Zero-point isotope shift between ²⁰⁵Tl¹⁶O and ²⁰⁵Tl¹⁸O

The ²Σ⁺ state of ²⁰⁵Tl¹⁶O, not rotating and with electron spin ignored, is modelled in cm⁻¹ on the whole line by

H = −2.5564 d²/dx² + V, V = 24250y² − 2000y³ + 3900y⁴ − 500y⁵, y = 1 − e⁻ˣ < 1.

Here x = 1.5(r − 2.035) for a bond length r in Å, and the reduced mass 14.837 u gives the kinetic coefficient K = 2.5564. V was fitted to CCSD(T)/def2-TZVPP energies from 1.81 to 2.46 Å (rms error 3 cm⁻¹ about its unrounded minimum) and made to keep a single well outside that range; the rounded numbers define H.

For ²⁰⁵Tl¹⁸O (reduced mass 16.546 u) V is the same and K = 2.2924. With E(K) the lowest eigenvalue, bound Δ = E(2.5564) − E(2.2924), and the rms spread of r in ²⁰⁵Tl¹⁶O. All claims are about this model, not about experiment.

Bounds, including derived ones and any figure marked "at least", are rounded outwards (lower ones down, upper ones up). Percentages of Δ come from the printed bounds, and ⟨V⟩ is the printed upper bound less the kinetic energy.

Sturm's theorem gives V ≥ 23984y², a Morse curve, so at each K used below

E(K) ≥ √(23984K) − K/4.

This is 246.97 for ²⁰⁵Tl¹⁶O and 233.90 for ²⁰⁵Tl¹⁸O. The state exp(−px − be⁻ˣ) has kinetic energy Kp/2. For ²⁰⁵Tl¹⁶O, p = 97.04 and b = 97.6 give 124.03653 and ⟨V⟩ ≈ 124.55189, so E ≤ 248.58842, with energy variance 4.204. For ²⁰⁵Tl¹⁸O, p = 102.44 and b = 103 give 117.41673 and ⟨V⟩ ≈ 118.00611, so E ≤ 235.42284, with energy variance 3.673. From V ≥ 24000y² − 2, the next levels are at least 735.3 and 696.5. Temple's inequality subtracts 4.204/486.71 and 3.673/461.08, leaving the lower bounds 248.57977 and 235.41487.

Subtracting gives 11.5 ≤ Δ ≤ 14.7 with the Morse bound. But H is linear in K, so E(K) is concave, and the slope Δ/0.264 lies between those of chords reaching a distance h further out on either side, to fictitious masses. Errors in E are then multiplied by 0.264/h, while curvature costs more as h grows. With h = 0.3, the Morse formula gives E(2.8564) ≥ 261.02 and E(1.9924) ≥ 218.1, so

(261.02 − 248.58842)/0.3 ≤ Δ/0.264 ≤ (235.42284 − 218.1)/0.3, or 10.9 ≤ Δ ≤ 15.3.

The table repeats this with three grades of bound on E, each also calculated at the fictitious masses. The last multiplies the trial state by a sextic in y (4 ms per mass), which gives [248.5858544, 248.5858545] and [235.4204685, 235.4204687] for the two real ones.

Δ from | Morse | Temple | Temple, 7 functions
subtraction | [11.5, 14.7] | [13.156, 13.174] | [13.1653857, 13.1653860]
h = 1 | [11.2, 15.8] | [11.7, 15.5] | [11.7, 15.5]
h = 0.3 | [10.9, 15.3] | [12.4, 14.1] | [12.4, 14.1]
h = 0.09 | [7, 19] | [12.6, 13.7] | [12.70, 13.68]
h = 0.02 | [−9, 34] | [12.67, 13.67] | [12.79, 13.57]
h = 0.005 | [−73, 94] | [12.3, 14.0] | [12.80, 13.55]

With the Morse bound, subtraction (24% of Δ) beats the best chords (33%, at h = 0.3). With Temple's, subtraction (0.14% of Δ) beats the best chords (7.6%, at h = 0.02). With 7 functions, subtraction (2.3×10⁻⁶% of Δ) beats the best chords (5.7%, at h = 0.005). The table's best ends give 13.1653857 ≤ Δ ≤ 13.1653860 cm⁻¹. The harmonic rule √24250·(√2.5564 − √2.2924) = 13.2065 is too high by at least 0.041; less the Morse term 0.264/4 it is 13.1405, too low by at least 0.024.

The slope dE/dK is ⟨−d²/dx²⟩. Chords to K = 2.5564 ± 0.003, with 11 functions, put it between 48.5278 and 48.5565, so Heisenberg's inequality gives Var x ≥ 1/(4·48.5565). In the other direction, the sum rule Σₙ(Eₙ − E₀)|x₀ₙ|² = 2.5564 gives Var x ≤ 2.5564/(E₁ − E₀). From V ≥ 24100(y − 0.0007)² − 2, E₂ ≥ 1222, and Lehmann's method with 10 functions proves E₁ − E₀ ≥ 493.379. Dividing by the scale 1.5 Å⁻¹, the rms spread of r in ²⁰⁵Tl¹⁶O lies in [4.783, 4.799] pm. A grid solution has 4.792 pm, with 0.60% of the sum rule beyond n = 1 (both uncertified). The harmonic value 4.77665 pm is too low by at least 0.0063 pm.

Gaps and ratios use the printed bounds unless stated. Intermediate decimals and uncertified values are each rounded from full precision.